14 free fermions in a polyomino of 13 squares

· · · A ·
· · · B ·
C D E F G
H I J K L
· M · · ·

A to M are unit squares. Spinless fermions fill the lowest 14 levels λₙ of the continuum −∇² in their union, which has hard walls. Bound each level and the total energy. Which particle numbers close a shell?

Bounds, including those on the gaps between levels, are rounded outwards (lower ones down, upper ones up). Gaps and percentages come from the printed bounds.

With area 13, the Li–Yau bound on the sum is 2π×14²/13 ≥ 94.73. Cutting the region into rectangles, and freeing each side that isn't entirely wall, lowers every level. A rectangle's levels are π² times the sum of (half-waves/length)² along x and y:

piece | size | hard on | levels/π²
AB | 1×2 | left, right, top | 1 + (1/4)² = 17/16; 1 + (3/4)² = 25/16; too high: 1 + (5/4)² = 41/16
CDHI | 2×2 | left, top | (1/4)² + (1/4)² = 1/8; (1/4)² + (3/4)² = 5/8; (3/4)² + (1/4)² = 5/8; (3/4)² + (3/4)² = 9/8; too high: (1/4)² + (5/4)² = 13/8
EFGJKL | 3×2 | right, bottom | (1/6)² + (1/4)² = 13/144; (1/2)² + (1/4)² = 5/16; (1/6)² + (3/4)² = 85/144; (5/6)² + (1/4)² = 109/144; (1/2)² + (3/4)² = 13/16; (5/6)² + (3/4)² = 181/144; (7/6)² + (1/4)² = 205/144; too high: (1/6)² + (5/4)² = 229/144
M | 1×1 | left, right, bottom | 1 + (1/2)² = 5/4; too high: 1 + (3/2)² = 13/4

Hard partitions raise every level:

piece | size | levels/π²
AB | 1×2 | 1 + (1/2)² = 5/4; 1 + 1 = 2; too high: 1 + (3/2)² = 13/4
CDEFGHIJKL | 5×2 | (1/5)² + (1/2)² = 29/100; (2/5)² + (1/2)² = 41/100; (3/5)² + (1/2)² = 61/100; (4/5)² + (1/2)² = 89/100; (1/5)² + 1 = 26/25; (2/5)² + 1 = 29/25; 1 + (1/2)² = 5/4; (3/5)² + 1 = 34/25; (4/5)² + 1 = 41/25; (6/5)² + (1/2)² = 169/100; 1 + 1 = 2; too high: (7/5)² + (1/2)² = 221/100
M | 1×1 | 1 + 1 = 2; too high: 1 + 2² = 5

Crouzeix–Raviart levels μₙ on triangles of diameter at most h give 1/λₙ ≤ 1/μₙ + (0.1893h)² (Liu). This proves λ₁₈ ≥ 22.9, which lets the Lehmann–Goerisch method turn 17 piecewise polynomial Ritz functions into lower bounds. Level by level, there are four lower bounds and two upper ones:

n | ≥ cut | ≥ enclosing 5×5 box | ≥ Liu | ≥ Lehmann | ≤ Ritz | ≤ partitioned
1 | 0.89 | 0.78 | 2.61 | 2.63661 | 2.63662 | 2.87
2 | 1.23 | 1.97 | 3.69 | 3.72554 | 3.72556 | 4.05
3 | 3.08 | 1.97 | 5.90 | 5.95053 | 5.95054 | 6.03
4 | 5.82 | 3.15 | 8.26 | 8.36783 | 8.36787 | 8.79
5 | 6.16 | 3.94 | 9.04 | 9.14570 | 9.14574 | 10.27
6 | 6.16 | 3.94 | 9.16 | 9.31155 | 9.31162 | 11.45
7 | 7.47 | 5.13 | 11.79 | 11.91244 | 11.91249 | 12.34
8 | 8.01 | 5.13 | 12.11 | 12.24579 | 12.24584 | 12.34
9 | 10.48 | 6.71 | 12.90 | 13.09391 | 13.09398 | 13.43
10 | 11.10 | 6.71 | 14.39 | 14.61001 | 14.61013 | 16.19
11 | 12.33 | 7.10 | 15.19 | 15.44215 | 15.44230 | 16.68
12 | 12.40 | 7.89 | 16.40 | 16.64697 | 16.64732 | 19.74
13 | 14.05 | 7.89 | 16.63 | 16.92329 | 16.92354 | 19.74
14 | 15.42 | 9.86 | 19.35 | 19.73917 | 19.73922 | 19.74

Below, bracketing sums the cut and partitioned columns, and the finer Liu row and the last row sum theirs. The other rows are separate runs. Rows with a polynomial degree use Lehmann–Goerisch and Ritz, on meshes that are plain or graded towards the re-entrant corners. Liu's totals are compared with the last upper bound.

method | size | total ≥ | total ≤ | gap/upper | time
bracketing | 4 and 3 pieces | 114 | 174 | 34% | –
Liu, h = 0.50 | 292 edges | 131.8 | – | 17% | 60 ms
Liu, h = 0.13 | 4912 edges | 157.4 | – | 1.5% | 0.8 s
degree 2 | 85 functions | no bound, as Ritz value 17 is 26.25 | 170.9 | – | 9 ms
degree 3 | 205 functions | 151.6 | 160.5 | 5.5% | 30 ms
degree 3, graded | 613 functions | 157.2 | 160.1 | 1.8% | 80 ms
degree 5, graded | 2921 functions | 159.7514 | 159.7528 | 0.00088% | 0.3 s

With λ₁₅ ≥ 21.41687, the lower bounds' mean spacing is 1.34. The widest proved gaps follow 13 particles (at least 2.81, or 2.1 spacings), six particles (at least 2.60, or 1.9 spacings) and three particles (at least 2.41, or 1.8 spacings). Even the narrowest, after five particles, is at least 0.16, so all 14 levels are simple.